A lower bound worked in full for HPP with P1–P2–H at 150°, (3e, 3o)

The model geometry is Cs, with these bond lengths in Å: P1–P2 2.00; P2–H 1.44. Angle: H–P2–P1 98°. From there the angle P1–P2–H is set to 150°. H is the Coulomb Hamiltonian of 3 electrons in the 3 natural orbitals of a ²A′ CASSCF/def2-SVP solution, with 14 inner orbitals (12 a′, 2 a″) kept full.

Orbitals (Cs labels; main atomic weights):
1 (a″): π(P1–P2); P2 3p 50%, P1 3p 49%
2 (a′): in-plane π*(P1–P2); P1 3p 78%, P2 3p 11%
3 (a″): π*(P1–P2); P1 3p 50%, P2 3p 50%

With E_pq = Σ_σ a†_pσ a_qσ, and leaving out the constant energy of the nuclei and inner orbitals, H = Σ h_pq E_pq + ½ Σ (pq|rs)(E_pq E_rs − δ_qr E_ps). The integrals below, rounded to whole millihartrees (mEh), define this finite model, whose lower bounds say nothing about the continuum. Those not related to them by permutation symmetry are zero.
h₁₁ = −990, h₂₂ = −896, h₃₃ = −819, h₁₃ = −41
(11|11) = 344, (22|22) = 354, (33|33) = 338, (11|22) = 298, (11|33) = 332, (22|33) = 301
(12|12) = 12, (13|13) = 99, (23|23) = 15
(12|23) = 6, (13|22) = 45, (13|33) = 2

Enclose its lowest doublet energy E by a trial state and a certificate short enough to check.

Energy bounds are rounded outwards (lower ones down, upper ones up), and floors on eigenvalues and the certificate's constant are rounded down. Gaps come from the printed energies.

The determinant Φ with occupations |210⟩ has E₀ = 2h₁₁ + h₂₂ + (11|11) + 2(11|22) − (12|12) = −1948. These orthogonal functions have its spin:
E₃₁²Φ/2, with coupling to Φ (13|13) = 99, lies −2h₁₁ + 2h₃₃ − (11|11) + (33|33) − 2(11|22) + 2(22|33) + (12|12) − (23|23) = 339 above it
On Φ and these, H − E₀ has the lower triangle [0; 99, 339]. The coefficients 1, −0.27 give E ≤ −1948 − 28.7469/1.0729 ≤ −1974.79. Full CI, which is numerically exact, gives E ≤ −1975.494, so the correlation energy E₀ − E is 27.494 mEh.

On 3 electrons, H is a sum over pairs of K = (h + h′)/2 + v, where h and h′ act on the pair's two electrons and v is their repulsion. A doublet has on average 1.5 singlet and 1.5 triplet pairs. Each costs at least K's lowest eigenvalue for its spin (the D condition). The normalized pair 11 has 2×(−990)/2 + 344 = −646.0, and 12 has (−990 − 896)/2 + 298 ± 12. Here are K's blocks, as rounded lower triangles, each with a floor on its eigenvalues that was proved by exact elimination.
Singlet 11, 13, 22, 33: [−646.0; −29.0, −473.5; 12.0, 8.5, −542.0; 99.0, −26.2, 15.0, −481.0] ≥ −693.7
Singlet 12, 23: [−633.0; 30.5, −541.5] ≥ −642.3
Triplet 12, 23: [−657.0; −18.5, −571.5] ≥ −660.9
Triplet 13: −671.5
So E ≥ −1.5×693.7 − 1.5×671.5 = −2047.8, a gap of 263% of the correlation energy.

Holes give the Q condition. The full shell has the Fock elements F₁₁ = −990 + 344 + 2×298 − 12 + 2×332 − 99 = 503, F₂₂ = −896 + 354 + 2×298 − 12 + 2×301 − 15 = 629, F₃₃ = −819 + 338 + 2×332 − 99 + 2×301 − 15 = 671 and F₁₃ = 45, and the energy tr(h + F) = −902. Its 3 holes have −F for h and the same repulsion, and form 1.5 singlet and 1.5 triplet pairs.
Singlet 11, 13, 22, 33: [−159.0; −31.8, −156.0; 12.0, 8.5, −275.0; 99.0, −29.0, 15.0, −333.0] ≥ −379.5
Singlet 12, 23: [−256.0; 28.5, −334.0] ≥ −343.4
Triplet 12, 23: [−280.0; −16.5, −364.0] ≥ −367.2
Triplet 13: −354.0
So E ≥ −902 − 1.5×379.5 − 1.5×367.2 ≥ −2022.1, a gap of 170%.

Subtracting squares first does better. Let γ_pq = ⟨E_pq⟩ and Γ_pq,rs = Σ_στ ⟨a†_pσ a†_qτ a_sτ a_rσ⟩ = Γ_qp,sr = Γ_rs,pq in a real state, so that ⟨H⟩ = Σ h_pq γ_pq + ½ Σ (pr|qs) Γ_pq,rs. ‖B‖² is ⟨B†B⟩ summed over any spin components, P†_pq = a†_p↑a†_q↓ + a†_q↑a†_p↓ (one term if p = q), and σ_pq = a†_p σ a_q with Pauli's matrices.
s₁ = ‖P†₁₃ − 0.44P†₁₁ − 0.12P†₃₃‖² = 2.208 − 1.1936γ₁₁ − 1.0144γ₃₃ + 1.12γ₁₃ + 0.0968Γ₁₁,₁₁ + Γ₁₃,₁₃ + Γ₁₃,₃₁ + 0.0072Γ₃₃,₃₃ − 0.88Γ₁₁,₁₃ + 0.0528Γ₁₁,₃₃ − 0.24Γ₁₃,₃₃
s₂ = ‖σ₁₃ − 0.27σ₃₁ − 0.07σ₂₂‖² = 0.2187γ₁₁ + 0.0147γ₂₂ + 3γ₃₃ − 2.1458Γ₁₃,₁₃ − 1.0729Γ₁₃,₃₁ − 0.0147Γ₂₂,₂₂ + 1.62Γ₁₁,₃₃ + 0.2044Γ₁₂,₂₃ + 0.1022Γ₁₂,₃₂
s₃ = ‖P†₁₁ + 0.94P†₂₂ + 0.28P†₃₃‖² = 1.962 − γ₁₁ − 0.8836γ₂₂ − 0.0784γ₃₃ + 0.5Γ₁₁,₁₁ + 0.4418Γ₂₂,₂₂ + 0.0392Γ₃₃,₃₃ + 0.94Γ₁₁,₂₂ + 0.28Γ₁₁,₃₃ + 0.2632Γ₂₂,₃₃
s₄ = ‖P†₁₁ + 0.47P†₁₃ + 0.28P†₃₃‖² = 1.5202 − 1.2209γ₁₁ − 0.2993γ₃₃ − 1.2032γ₁₃ + 0.5Γ₁₁,₁₁ + 0.2209Γ₁₃,₁₃ + 0.2209Γ₁₃,₃₁ + 0.0392Γ₃₃,₃₃ + 0.94Γ₁₁,₁₃ + 0.28Γ₁₁,₃₃ + 0.2632Γ₁₃,₃₃
s₅ = ‖P†₂₂ − 0.88P†₁₁ − 0.24P†₃₃‖² = 1.832 − 0.7744γ₁₁ − γ₂₂ − 0.0576γ₃₃ + 0.3872Γ₁₁,₁₁ + 0.5Γ₂₂,₂₂ + 0.0288Γ₃₃,₃₃ − 0.88Γ₁₁,₂₂ + 0.2112Γ₁₁,₃₃ − 0.24Γ₂₂,₃₃

In ⟨H⟩ − 79.4s₁ − 51.6s₂ − 9.2s₃ − 3.6s₄ − 2s₅, these coefficients change:
constant: −2.208×79.4 − 1.962×9.2 − 1.5202×3.6 − 1.832×2 ≥ −202.51
γ₁₁: −990 + 1.1936×79.4 − 0.2187×51.6 + 9.2 + 1.2209×3.6 + 0.7744×2 ≈ −891.37
γ₂₂: −896 − 0.0147×51.6 + 0.8836×9.2 + 2 ≈ −886.63
γ₃₃: −819 + 1.0144×79.4 − 3×51.6 + 0.0784×9.2 + 0.2993×3.6 + 0.0576×2 ≈ −891.34
γ₁₃: −82 − 1.12×79.4 + 1.2032×3.6 ≈ −166.6
Γ₁₁,₁₁: 172 − 0.0968×79.4 − 0.5×9.2 − 0.5×3.6 − 0.3872×2 ≈ 157.14
Γ₁₃,₁₃: 332 − 79.4 + 2.1458×51.6 − 0.2209×3.6 ≈ 362.53
Γ₁₃,₃₁: 99 − 79.4 + 1.0729×51.6 − 0.2209×3.6 ≈ 74.17
Γ₂₂,₂₂: 177 + 0.0147×51.6 − 0.4418×9.2 − 0.5×2 ≈ 172.69
Γ₃₃,₃₃: 169 − 0.0072×79.4 − 0.0392×9.2 − 0.0392×3.6 − 0.0288×2 ≈ 167.87
Γ₁₁,₁₃: 0.88×79.4 − 0.94×3.6 ≈ 66.49
Γ₁₁,₂₂: 12 − 0.94×9.2 + 0.88×2 ≈ 5.11
Γ₁₁,₃₃: 99 − 0.0528×79.4 − 1.62×51.6 − 0.28×9.2 − 0.28×3.6 − 0.2112×2 ≈ 7.21
Γ₁₂,₂₃: 12 − 0.2044×51.6 ≈ 1.45
Γ₁₂,₃₂: 90 − 0.1022×51.6 ≈ 84.73
Γ₁₃,₃₃: 4 + 0.24×79.4 − 0.2632×3.6 ≈ 22.11
Γ₂₂,₃₃: 15 − 0.2632×9.2 + 0.24×2 ≈ 13.06
Sharing each, unrounded, among its equal moments gives new integrals, and a new K.
Singlet 11, 13, 22, 33: [−577.09; −11.89, −454.66; 5.11, 8.49, −541.24; 7.21, −43.27, 13.06, −555.60] ≥ −579.33
Singlet 12, 23: [−579.00; 1.44, −572.99] ≥ −579.33
Triplet 12, 23: [−603.00; 0.01, −602.99] ≥ −603.01
Triplet 13: at least −603.00
So E ≥ −202.51 − 1.5×579.33 − 1.5×603.01 = −1976.02, a gap of 1.9%, and with the short trial state −1976.02 ≤ E ≤ −1974.79.

What each square buys, with the weights optimized afresh each time:
square | E ≥ with those up to it | E ≥ with all but it
s₁ | −2006.6 | −2041.8
s₂ | −1980.8 | −1998.3
s₃ | −1977.4 | −1979.8
s₄ | −1976.4 | −1977.2
s₅ | −1976.0 | −1976.4

A semidefinite program over all squares of aa, a†a† and a†a (DQG) certifies −1975.749 (a gap of 0.93%, in 0.03 s). Adding T1 and T2′, the sums of two squares of cubic operators whose three-electron terms cancel, gives −1975.495 (exact but for rounding).